Moment bounds for a linear bridge between two t₂g¹ ions

The cluster has eight orbitals and six electrons, with model parameters in eV:
- ion A: orbitals xz, yz and xy at ε = −1; U = 8, J = 1
- ligand L: orbitals x and y at ε = −6; U = 3, J = 0.6
- ion B: orbitals xz, yz and xy at ε = −1; U = 8, J = 1
Each atom has Σ εᵢnᵢ + U Σ nᵢ↑nᵢ↓, plus Kanamori's (U − 5J/2)nᵢnⱼ − 2J Sᵢ·Sⱼ + J(c†ᵢ↑c†ᵢ↓cⱼ↓cⱼ↑ + h.c.) for each pair of its orbitals. The hopping −t Σσ (c†ᵢσ cⱼσ + h.c.) has t = 0.5 for A(xz)–L(x), A(yz)–L(y), B(xz)–L(x) and B(yz)–L(y).

E(S) is this finite model's lowest energy with total spin S, measured from −14 eV, the rounded minimum without hopping. Do high-degree operators on single atoms or bilinears between atoms give the better lower bound?

Bounds are rounded outwards (lower ones down, upper ones up). Gaps and percentages come from the printed numbers, and those marked ≤ are rounded up.

Writing n(s) for n electrons with spin s, the interacting atoms have these lowest energies at and near their fillings:
- A and B: 0(0) at 0; 1(1/2) at −1; 2(0) at 5; 2(1) at 3
- L: 2(0) at −9.6; 2(1) at −10.8; 3(1/2) at −12; 4(0) at −12

Without hopping, a lowest state has 1(1/2) on A, 4(0) on L and 1(1/2) on B, at −1 − 12 − 1. With it, numerical eigenvectors give E(0) ≤ −0.4365, E(1) ≤ −0.4363, E(2) ≤ 3.7997 and E(3) ≤ 9.1636. For certified lower bounds we minimize ⟨H⟩ over symmetric moments that make ⟨X†Y⟩ positive semidefinite for X and Y in one list for the whole cluster, in a state annihilated by Σnᵢ − 6, by the total Sᶻ − S and S⁺, and by operators that lead to an impossible sector. The list always has 1, c, c† and the bilinears within each atom.

One route adds the bilinears between atoms, which gives the D, Q and G conditions. The other makes each interacting atom's density matrix positive, and adds the spin-½ parts of its cubic operators c†cc and quintic ones c†c†ccc, with adjoints, in which just one orbital, a hopping one, appears an odd number of times. For example, with A's orbitals numbered in order, the commutator of c₁↑ with that atom's energy is −c₁↑ + 8n₁↓c₁↑ + 5n₂↑c₁↑ + 6n₂↓c₁↑ − S⁻₂c₁↓ + c†₁↓c₂↓c₂↑ + 5n₃↑c₁↑ + 6n₃↓c₁↑ − S⁻₃c₁↓ + c†₁↓c₃↓c₃↑. Spin dressing adds Sᶻc↑ + S⁻c↓, with an ion's spin and another atom's hopping electron.

constraints | moments for each S | seconds | E(0) ≥ | E(1) ≥ | gap/|E(0)|
atomic density matrices | 71, 135 | 0.2 | −0.4853 | −0.4853 | 11%
those + cubic | 145, 283 | 0.6 | −0.4519 | −0.4401 | 3.5%
those + cubic + quintic | 690, 1373 | 8.9 | −0.4403 | −0.4371 | 0.87%
DQG | 95, 208 | 0.6 | −0.4444 | −0.4399 | 1.8%
DQG + atomic density matrices | 116, 249 | 0.7 | −0.4410 | −0.4389 | 1.0%
both routes | 717, 1451 | 9.3 | −0.4381 | −0.4368 | 0.37%
both + spin dressing | 809, 1659 | 14 | −0.4376 | −0.4367 | 0.25%

For the singlet, which hopping takes down to −0.437 eV, DQG leaves 2.1 times the gap that the atomic route does. These are some uncertified optimal moments for S = 0, each rounded on its own, where a hop is Σσ (c†c + h.c.).

mean of | first row | with cubic | DQG | last row | trial state, symmetrized
electrons in A(xz) | 0.346 | 0.092 | 0.026 | 0.025 | 0.023
electrons in A(xy) | 0.365 | 0.867 | 0.998 | 0.996 | 1.000
electrons in L(x) | 1.943 | 1.950 | 1.950 | 1.954 | 1.954
spin squared on A | 0.821 | 0.803 | 0.800 | 0.796 | 0.795
hop A(xz)–L(x) | 0.471 | 0.439 | 0.428 | 0.419 | 0.417
spin product of A and B | −0.779 | −0.766 | −0.764 | −0.761 | −0.761

Scaling every hopping changes the comparison as follows.

S | factor | E(S) ≤ | with cubic | gap | DQG | gap
0 | 0.25 | −0.02855 | −0.02881 | 0.91% | −0.02867 | ≤0.43%
0 | 0.5 | −0.11309 | −0.1152 | 1.9% | −0.11407 | 0.87%
0 | 2 | −1.5665 | −1.6576 | 5.8% | −1.6072 | 2.6%
0 | 4 | −4.9428 | −5.252 | 6.3% | −5.047 | 2.1%
1 | 0.25 | −0.028549 | −0.028569 | ≤0.08% | −0.028579 | ≤0.11%
1 | 0.5 | −0.11308 | −0.11337 | 0.26% | −0.11341 | 0.29%
1 | 2 | −1.5652 | −1.5947 | 1.9% | −1.5873 | 1.4%
1 | 4 | −4.9367 | −5.042 | 2.1% | −4.9947 | 1.2%